Weighted clusters for a compass–Heisenberg-type model on the stacked triangular lattice, K = (1, 1), J = 1

Spins 1/2 with Pauli matrices σ = (X, Y, Z) sit on the infinite stacked triangular lattice (identical layers directly above each other). Its 3D cell has two sites (A1, A2), and A1(1,0,0) is A1 shifted by (1,0,0) cells. Each cell's eight bonds form two symmetry classes:
class 1, K₁ = 1: x-bonds A1–A1(1,0,0), A1–A1(0,1,0), A1–A1(1,−1,0); y-bonds A2–A2(1,0,0), A2–A2(0,1,0), A2–A2(1,−1,0) (in a layer, making sheets)
class 2, K₂ = 1: z-bonds A1–A2, A1–A2(0,0,1) (between layers, making chains)
H = Σ K σᵞᵢσᵞⱼ + J Σ σᵢ·σⱼ counts each bond once, with J = 1. Here γ is the bond's own axis. Bound the ground-state energy per site, e.

Bounds are rounded outwards (lower ones down, upper ones up). Unless stated otherwise, gaps and percentages come from the printed numbers.

Let k₁, k₂ be the means of ⟨σᵞσᵞ⟩ over each class and c₁, c₂ those of ⟨σ·σ⟩ over each class. Then e = 3k₁ + k₂ + 3c₁ + c₂. A symmetry that permutes the bonds' axes permutes X, Y and Z with them, by a rotation that includes time reversal if the permutation is odd. One bond is diagonal in Bell states, with levels −4, 0, 2, 2. Term by term, e ≥ −4 × 4 = −16.0000.

Any state bounds e from above. These repeat a unit along the given cell vectors, perhaps with commuting or disjoint gates on top, so that interval arithmetic can evaluate them on the infinite lattice.
optimized unit | repeated by | e ≤
six unentangled spins | (2,−1,0) (1,1,0) (0,0,1) | −3.5 + 10⁻⁶
six spins with 24 commuting gates exp(−iθSᶻSᶻ), one a bond, in local axes | (2,−1,0) (1,1,0) (0,0,1) | −4.1324
one 16-site and one 8-site cluster | (3,−3,0) (1,1,1) (1,1,−1) | −3.8786
one 16-site and one 8-site cluster joined by six 4-site gates | (3,−3,0) (1,1,1) (1,1,−1) | −4.0507

For Anderson's cluster bound, spread one cell's total couplings, 6 for k₁, 2 for k₂, 6 for c₁ and 2 for c₂, over the matching terms in a cluster, to make an operator W. Averaged over its symmetry copies, ⟨W⟩ = 2e in the ground state, so e ≥ λ/2 for its lowest eigenvalue λ. The weights can be tuned, and other terms added with weights that cancel over equivalent places, since neither changes that average. These are six of 38 clusters tried with tuned weights, each the best trade-off of bound and simplicity in its size range, except IV, picked as a weaker contrast:
I, a class-2 bond with three of its 14 neighbours: A1, A2, A1(−1,0,0), A1(0,−1,0), A1(−1,1,0)
II, A1 with six of its eight neighbours: A1, A1(0,−1,0), A1(−1,1,0), A1(0,1,0), A1(1,−1,0), A2, A2(0,0,1)
III, A1 with its eight neighbours: A1, A2, A2(0,0,1), A1(1,0,0), A1(−1,0,0), A1(0,1,0), A1(0,−1,0), A1(1,−1,0), A1(−1,1,0)
IV, a class-1 triangle with six of its 15 neighbours: A1, A1(1,0,0), A1(0,1,0), A2, A2(1,0,0), A2(0,1,0), A2(0,0,1), A2(1,0,1), A2(0,1,1)
V, A1 with its eight neighbours and two further sites: A1, A1(−1,0,0), A1(0,−1,0), A1(−1,1,0), A1(1,0,0), A1(0,1,0), A1(1,−1,0), A2, A2(0,0,1), A2(−1,0,0), A2(−1,0,1)
VI, a class-1 bond with its twelve neighbours: A1, A1(1,0,0), A1(0,1,0), A1(1,−1,0), A1(−1,0,0), A1(2,0,0), A1(0,−1,0), A1(1,1,0), A1(−1,1,0), A1(2,−1,0), A2, A2(1,0,0), A2(0,0,1), A2(1,0,1)

The table has certified lower bounds on e, with the number of free weights in brackets. The gap is from a row's best bound to the best trial state's energy, relative to that energy's magnitude, 4.1324.
cluster | sites | bonds by class | equal weights | tuned weights | added pair terms | added four-site terms | gap | seconds
I | 5 | 5+1 | −7.7498 | −6.2315 (4) | −6.1551 (13) | −5.9780 (22) | 45% | 0.1
II | 7 | 6+2 | −6.7321 | −5.4369 (2) | −5.3340 (6) | none free | 29% | 0.4
III | 9 | 12+2 | −6.6053 | −5.0918 (2) | −4.9740 (6) | −4.9646 (9) | 20% | 0.7
IV | 9 | 9+6 | −5.7032 | −5.6637 (2) | −5.6633 (6) | −5.6445 (34) | 37% | 1
V | 11 | 14+4 | −6.4809 | −5.0030 (16) | −4.8441 (66) | not run | 17% | 9
VI | 14 | 21+4 | −6.4283 | −4.9197 (12) | −4.7414 (55) | not run | 15% | 38
On VI, tuned weights close 66% of the gap from −6.4283 and added pair terms 7.8%. The 7 sites of II beat the 9 of IV by 0.3105.

Number the sites of VI from 1 to 14. Each row's terms share its weight evenly.
for | terms | equal weight | mean in a ground state of that W | tuned weight
k₁ | 1–2 | 2/7 | −0.265 | 1.15
k₁ | 1–3, 1–4, 2–3, 2–4 | 8/7 | −0.110 | 1.63
k₁ | 1–5, 2–6 | 4/7 | −0.096 | 0.68
k₁ | 1–7, 1–9, 2–8, 2–10 | 8/7 | 0.044 | 1.22
k₁ | 3–8, 3–9, 4–7, 4–10 | 8/7 | −0.764 | 0.36
k₁ | 5–7, 5–9, 6–8, 6–10 | 8/7 | −0.764 | 0.45
k₁ | 11–12, 13–14 | 4/7 | −0.569 | 0.51
k₂ | 1–11, 1–13, 2–12, 2–14 | 2 | −0.692 | 2
c₁ | 1–2 | 2/7 | −0.997 | 0.8
c₁ | 1–3, 1–4, 2–3, 2–4 | 8/7 | −0.207 | 2.2
c₁ | 1–5, 2–6 | 4/7 | −0.200 | 0.73
c₁ | 1–7, 1–9, 2–8, 2–10 | 8/7 | −0.066 | 1.46
c₁ | 3–8, 3–9, 4–7, 4–10 | 8/7 | −1.712 | 0.47
c₁ | 5–7, 5–9, 6–8, 6–10 | 8/7 | −1.694 | 0.41
c₁ | 11–12, 13–14 | 4/7 | −1.837 | −0.07
c₂ | 1–11, 1–13, 2–12, 2–14 | 2 | −1.771 | 2
Equal weights let c₁ be −1.837 on 11–12 but −0.066 on the equivalent 1–7. Tuning gives these two terms the weights −0.035 and 0.37, and both means become −0.673 in a mixture of the tuned W's lowest states. With these rounded weights, interval Cholesky factorization proves W ≥ −9.8396, so e ≥ −4.9198. The table's −4.9197 comes from a separate certificate, with the weights tuned to seven decimals.

That optimum still tells apart operators that the lattice makes equivalent. Added terms equalize the sets (a), (b) and (c) in turn, each the best of up to four tried, using 16 of the 43 further free weights.
set | added terms | mean just before its turn | weight
(a) | X₁X₁₂, X₁X₁₄, X₂X₁₁, X₂X₁₃ | 0.153 | 0.27
(a) | Y₁Y₁₂, Y₁Y₁₄, Y₂Y₁₁, Y₂Y₁₃ | 0.116 | −0.38
(a) | X₃X₁₁, X₃X₁₂, X₃X₁₃, X₃X₁₄, X₄X₁₁, X₄X₁₂, X₄X₁₃, X₄X₁₄ | 0.252 | −0.35
(a) | Y₃Y₁₁, Y₃Y₁₂, Y₃Y₁₃, Y₃Y₁₄, Y₄Y₁₁, Y₄Y₁₂, Y₄Y₁₃, Y₄Y₁₄ | −0.019 | −1.15
(a) | X₅X₁₁, X₅X₁₃, X₆X₁₂, X₆X₁₄ | 0.249 | 0.4
(a) | Y₅Y₁₁, Y₅Y₁₃, Y₆Y₁₂, Y₆Y₁₄ | −0.024 | 0.36
(a) | X₇X₁₁, X₇X₁₃, X₈X₁₂, X₈X₁₄, X₉X₁₁, X₉X₁₃, X₁₀X₁₂, X₁₀X₁₄ | 0.202 | 0.54
(a) | Y₇Y₁₁, Y₇Y₁₃, Y₈Y₁₂, Y₈Y₁₄, Y₉Y₁₁, Y₉Y₁₃, Y₁₀Y₁₂, Y₁₀Y₁₄ | −0.005 | 0.31
(b) | Z₁Z₂ | −0.266 | 0.47
(b) | Z₁Z₃, Z₁Z₄, Z₂Z₃, Z₂Z₄ | −0.235 | 0.94
(b) | Z₂Z₆, Z₁Z₅ | −0.261 | −0.82
(b) | Z₂Z₈, Z₂Z₁₀, Z₁Z₇, Z₁Z₉ | −0.295 | −0.7
(b) | Z₃Z₈, Z₄Z₁₀, Z₄Z₇, Z₃Z₉ | −0.188 | 0.47
(b) | Z₅Z₇, Z₅Z₉, Z₆Z₈, Z₆Z₁₀ | −0.160 | 0.05
(b) | Z₁₁Z₁₂, Z₁₃Z₁₄ | −0.324 | −0.41
(c) | X₁X₈, X₁X₁₀, X₂X₇, X₂X₉ | 0.333 | −0.56
(c) | X₃X₄ | 0.490 | 0.12
(c) | X₃X₆, X₄X₆, X₃X₅, X₄X₅ | 0.472 | 0.21
(c) | X₈X₁₀, X₇X₉ | 0.459 | 0.23
The 16 earlier weights are now 1.08, 2.47, 0.43, 1, 0.43, 0.46, 0.13, 2, 0.64, 1.62, 1.13, 1.85, 0.22, 0.28, 0.26, 2. With this rounding, W ≥ −9.6256, so e ≥ −4.8128, a gain of 0.107. With unrounded weights, the three steps bring 54.3%, 27.4% and 18.3% of the gain. The table's −4.7414 comes from a separate certificate, with all 55 free weights tuned to seven decimals.

The best lower bound is the table's entry for VI with added pair terms, whose certificate isn't printed. So −4.7414 ≤ e ≤ −4.1324, which is 0.6324 to 1.2414 below the unentangled state's −3.5. Diagonalizing 16 sites with periods (3,−1,0) (1,0,1) (1,−3,0) gives an uncertified −3.5549, which the upper bound rules out for the infinite lattice.
uncertified mean | optimum of cluster VI | best trial state | difference × coefficient in e
k₁ | −0.2366 | −0.2003 | 0.1089
k₂ | −0.5694 | −0.5455 | 0.0239
c₁ | −0.6727 | −0.5970 | 0.2271
c₂ | −1.4438 | −1.1950 | 0.2488
The last column adds up to 0.6087, which differs from cluster VI's gap of 0.6090 owing to rounding.

Retuning cluster V, without added terms, at other values of J gives these bounds, beside its uncertified means:
J | e ≥ | k₁ | k₂ | c₁ | c₂
0.25 | −2.3781 | −0.28 | −0.69 | −0.67 | −1.33
0.5 | −3.2374 | −0.28 | −0.66 | −0.69 | −1.41
0.75 | −4.1163 | −0.27 | −0.65 | −0.70 | −1.43
1.25 | −5.8944 | −0.26 | −0.64 | −0.71 | −1.45
1.5 | −6.7890 | −0.26 | −0.63 | −0.71 | −1.46
2 | −8.5835 | −0.26 | −0.63 | −0.71 | −1.47
Used as a trial state at another J, the original ground state has energy e + (3c₁ + c₂)(J − 1), which can't be below that row's bound. Since e ≤ −4.1324, J = 2 gives 3c₁ + c₂ ≥ (−8.5835 + 4.1324)/1 ≥ −4.452 and J = 0.25 gives 3c₁ + c₂ ≤ (−2.3781 + 4.1324)/(−0.75) ≤ −2.339.